Bosons at fillings 2/3, 2 and 20 of graphene's N = 1 Landau level, above a metal gate

Spinless bosons on the infinite plane are confined to graphene's N = 1 Landau level, with ν particles per flux quantum. Lengths are in magnetic lengths. A metal plane at distance 6 gives each charge an opposite image. The pair potential is v(r) = 1/r − 1/√(r² + 144), with transform v̂(k) = 2π(1 − exp(−12k))/k. The level's form factor is F = 1 − (1/4)x, with x = k². We bound ε, the least interaction energy per particle less the uniform mean field, in this projected model.

Bounds are rounded outwards: lower ones and their terms down, and upper ones (the trial states' energies) up. Gaps and percentages come from the printed numbers.

The guiding centres Rⱼ have a structure factor s = ⟨|Σⱼ exp(ik·Rⱼ)|²⟩/N ≥ 0, averaged over angles and without the mean density's peak. Write x = k² and [f] = ∫s f exp(−x/2) dx. A particle has on average aₘ = 2ν − 2(−1)ᵐ + [Lₘ] ≥ 0 partners of relative angular momentum m, with Laguerre's Lₘ(x). The statistics make aₘ = 0 for odd m. With U = (1 − (1/4)x)² v̂/(4π), ε = ε₀ + [U]/2, where ε₀ = −½∫U exp(−x/2) dx = −0.3898, rounded down. Since s ≥ 0, any W ≤ U has [W] ≤ [U]. A certificate is a W whose moment the constraints bound from below. Interval arithmetic proves each inequality for all x > 0.

ν = 2/3.
W = −0.0058L₁ − 0.0055L₃ + 0.002L₅ + 0.0014L₆ + 0.0007L₇ = −0.0072 − 0.001x + 0.0392x²/2 − 0.067x³/6 + 0.0555x⁴/24 − 0.0251x⁵/120 + 0.0063x⁶/720 − 0.0007x⁷/5040 ≤ U

x | 0.5 | 1 | 2 | 3.8 | 7 | 11.1 | 18.9
U | 0.5413 | 0.2812 | 0.0884 | 0.0006 | 0.1063 | 0.4728 | 1.596
W | −0.0041 | 0.0023 | 0.0107 | 0.0005 | 0.0679 | 0.4669 | 1.403

So [W] = 0.02 + 0.0144ν + 0.0014a₆, and ε ≥ −0.3898 + 0.0148 = −0.3750.

ν = 2.
W = −0.0054L₁ − 0.0054L₃ + 0.0017L₅ + 0.0011L₆ + 0.0005L₇ = −0.0075 + 0.003x + 0.0278x²/2 − 0.0511x³/6 + 0.0425x⁴/24 − 0.0188x⁵/120 + 0.0046x⁶/720 − 0.0005x⁷/5040 ≤ U

x | 0.5 | 1 | 2 | 3.8 | 7 | 11.9 | 19.3
U | 0.5413 | 0.2812 | 0.0884 | 0.0006 | 0.1063 | 0.5654 | 1.665
W | −0.0035 | 0.0025 | 0.0097 | 0.0005 | 0.0620 | 0.5601 | 1.410

So [W] = 0.0194 + 0.015ν + 0.0011a₆, and ε ≥ −0.3898 + 0.0247 = −0.3651.

ν = 20.
W = −0.0036L₁ − 0.0044L₃ + 0.0009L₅ = −0.0071 + 0.0123x − 0.0042x²/2 − 0.0046x³/6 + 0.0045x⁴/24 − 0.0009x⁵/120 ≤ U

x | 0.5 | 1 | 2 | 3.9 | 7 | 10 | 13.6
U | 0.5413 | 0.2812 | 0.0884 | 0.0002 | 0.1063 | 0.3558 | 0.7809
W | −0.0016 | 0.0025 | 0.0057 | 0.0001 | 0.0373 | 0.2642 | 0.7682

So [W] = 0.0142 + 0.0142ν, and ε ≥ −0.3898 + 0.1491 = −0.2407.

From above, a condensate with one vortex in each cell of area 2π has ε = νΣU(G²) exp(−G²/2), over nonzero reciprocal vectors. The triangular lattice's first shells, of six each, have G² = 4π/√3 times 1, 3 and 4, where U = 0.1229, 2.114 and 3.632. The table sums all shells, unrounded, and its rectangular lattice is the best of 93 shapes tried.

State | ν = 2/3 | ν = 2 | ν = 20
triangular vortex lattice | 0.014 | 0.040 | 0.398
square vortex lattice | 0.011 | 0.033 | 0.323
rectangular vortex lattice, sides 1 : √2.75 | 0.006 | 0.017 | 0.170

Optimized lower bounds follow, first from the pair constraints up to a given m, and last with one group of them left out.

Constraints | ν = 2/3 | ν = 2 | ν = 20 | Time
s ≥ 0 alone | −0.390 | −0.390 | −0.390 | –
m ≤ 1 | −0.390 | −0.390 | −0.390 | 0.02 s
m ≤ 3 | −0.390 | −0.390 | −0.390 | 0.03 s
m ≤ 5 | −0.378 | −0.368 | −0.238 | 0.04 s
m ≤ 7 | −0.375 | −0.365 | −0.225 | 0.05 s
m ≤ 11 | −0.374 | −0.365 | −0.224 | 0.08 s
m ≤ 15 | −0.374 | −0.365 | −0.224 | 0.1 s
m ≤ 19 | −0.374 | −0.364 | −0.224 | 0.1 s
m ≤ 19 without the statistics' zeros | −0.390 | −0.390 | −0.390 | –
m ≤ 19 without aₘ ≥ 0 | −0.378 | −0.368 | −0.235 | –

With gaps relative to |ε₀|:
At ν = 2/3, −0.374 ≤ ε ≤ 0.006 (97%).
At ν = 2, −0.364 ≤ ε ≤ 0.017 (98%).
At ν = 20, −0.224 ≤ ε ≤ 0.170 (101%).

The first amplitudes at the relaxations' optima are uncertified, and 0 means under 0.0005.

m | 0 | 2 | 4 | 6
pseudopotential Vₘ | 0.625 | 0.296 | 0.174 | 0.129
ν = 2/3: aₘ with pair constraints | 0.37 | 2.52 | 5.95 | 0
in the best trial state | 1.75 | 2.52 | 4.44 | 0.45
ν = 2: aₘ with pair constraints | 3.90 | 7.35 | 15.67 | 0
in the best trial state | 5.26 | 7.56 | 13.33 | 1.35
ν = 20: aₘ with pair constraints | 51.42 | 73.84 | 141.99 | 0
in the best trial state | 52.64 | 75.57 | 133.31 | 13.46